Glauber dynamics of the Ising model with mixed couplings on the anisotropic triangular lattice

Every site of the anisotropic triangular lattice (each site has 4 slanted bonds and 2 horizontal bonds) has a spin + or −. A configuration's weight has a factor 5/4 per slanted bond with equal spins and 3/4 per horizontal bond with equal spins. At rate 1 each site is redrawn given the rest. Bound the generator's least nonzero decay rate Δ, for all large periodic systems whose sides are multiples of 6 cells.

All bounds and ranges are rounded outwards (lower limits down, upper ones up). The percentage width comes from the printed bounds.

Dobrushin's bound. A one-site difference between two coupled copies heals at rate 1. It spreads to a neighbour no faster than its influence, the total variation by which it changes that neighbour's law. So Δ ≥ 1 − Σ influence. Throughout, outside neighbours are treated as independent, even if shared or adjacent, which only adds cases. A site's law, as one neighbour (the partner) changes, with one row for each value of its odds:
other neighbours | odds +:− without the partner | P(+) if the partner is +, − | influence (decimals rounded up)
slanted bond (largest only):
slanted +++, horizontal ++ | 1125:1024 | 5625/9721, 225/481 | 0.1109
slanted +++, horizontal +− | 125:64 | 625/881, 25/41 | 0.0997
slanted ++−, horizontal ++ | 45:64 | 225/481, 9/25 | 0.1078
slanted ++−, horizontal +− | 5:4 | 25/41, 1/2 | 9/82
slanted +−−, horizontal +− | 4:5 | 1/2, 16/41 | 9/82
slanted +−−, horizontal −− | 64:45 | 16/25, 256/481 | 0.1078
slanted −−−, horizontal +− | 64:125 | 16/41, 256/881 | 0.0997
slanted −−−, horizontal −− | 1024:1125 | 256/481, 4096/9721 | 0.1109
horizontal bond (largest only):
slanted ++++, horizontal + | 1875:1024 | 5625/9721, 625/881 | 0.1308
slanted +++−, horizontal + | 75:64 | 225/481, 25/41 | 0.1420
slanted +++−, horizontal − | 25:12 | 25/41, 25/34 | 175/1394
slanted ++−−, horizontal + | 3:4 | 9/25, 1/2 | 7/50
slanted ++−−, horizontal − | 4:3 | 1/2, 16/25 | 7/50
slanted +−−−, horizontal + | 12:25 | 9/34, 16/41 | 175/1394
slanted +−−−, horizontal − | 64:75 | 16/41, 256/481 | 0.1420
slanted −−−−, horizontal − | 1024:1875 | 256/881, 4096/9721 | 0.1308
With the largest influences rounded up, 1 − (4·0.1109 + 2·0.142) gives Δ ≥ 0.2724.

Pairs. Minus the generator is a sum H of projectors hₓ = 1 − (conditional average over site x), which commute unless adjacent, so H² ≥ H + Σ{h,h′} over bonds. Also {h,h′} ≥ −c(h + h′), with c the two sites' maximal correlation given the rest. The largest distinct values:
bond | their odds without each other | joint weights | c²
slanted | 1125:1024, 1125:1024 | [[1265625,921600], [921600,1048576]] | 0.01229
horizontal | 75:64, 75:64 | [[5625,6400], [6400,4096]] | 0.02016
So the largest c on each bond equals the largest influence, and this gains nothing on Dobrushin.

Clusters. A semidefinite program shares the products in H² among the bonds and the connected sets of k sites, so that each set's Σb{h,h′} + Σah is ≥ 0 for every boundary. Then Δ ≥ 1 − Σa, summed over the sets that contain a site.
k | shapes | boundary cases | Δ ≥ (each a constant) | Δ ≥ (each a depends on the neighbours) | unknowns in the latter | seconds
2 | 2 | 133 | 0.2725 | 0.302 | 44 | 0.08
3 | 4 | 2394 | 0.632 | 0.642 | 274 | 8
Without the positive products of non-neighbours, k = 3 gives 0.642.

Upper bound. Δ ≤ ⟨H²⟩/⟨H⟩ for any test function. Take Σεₓuₓ, with u = 1, −1 on +, − and ε having phases in multiples of π/3 whose differences have mean cosine 1/2 on slanted bonds and −1/2 on horizontal bonds (averaging over the pattern's symmetric images gives every such bond that mean). With dₓ = hₓuₓ, the ratio is 1 + 2Σ_bonds Re(ε*ε′)⟨dd′⟩/Σ_sites |ε|²⟨d²⟩. Each average lies between its extremes over all boundary conditions of a surrounding patch:
patch | ⟨d²⟩ | ⟨dd′⟩ slanted | ⟨dd′⟩ horizontal | Δ ≤
10 sites (0.04 s) | 0.908 to 0.938 | −0.0987 to −0.0939 | 0.122 to 0.128 | 0.670
14 sites (0.07 s) | 0.919 to 0.933 | −0.098 to −0.0952 | 0.123 to 0.127 | 0.665
20 sites (1 s) | 0.929 to 0.932 | −0.0972 to −0.0964 | 0.1249 to 0.126 | 0.660
Per cell, the last is 1 + (−2·0.0964 − 0.1249)/(0.932). So 0.642 ≤ Δ ≤ 0.660, a width of 2.7% of the upper bound.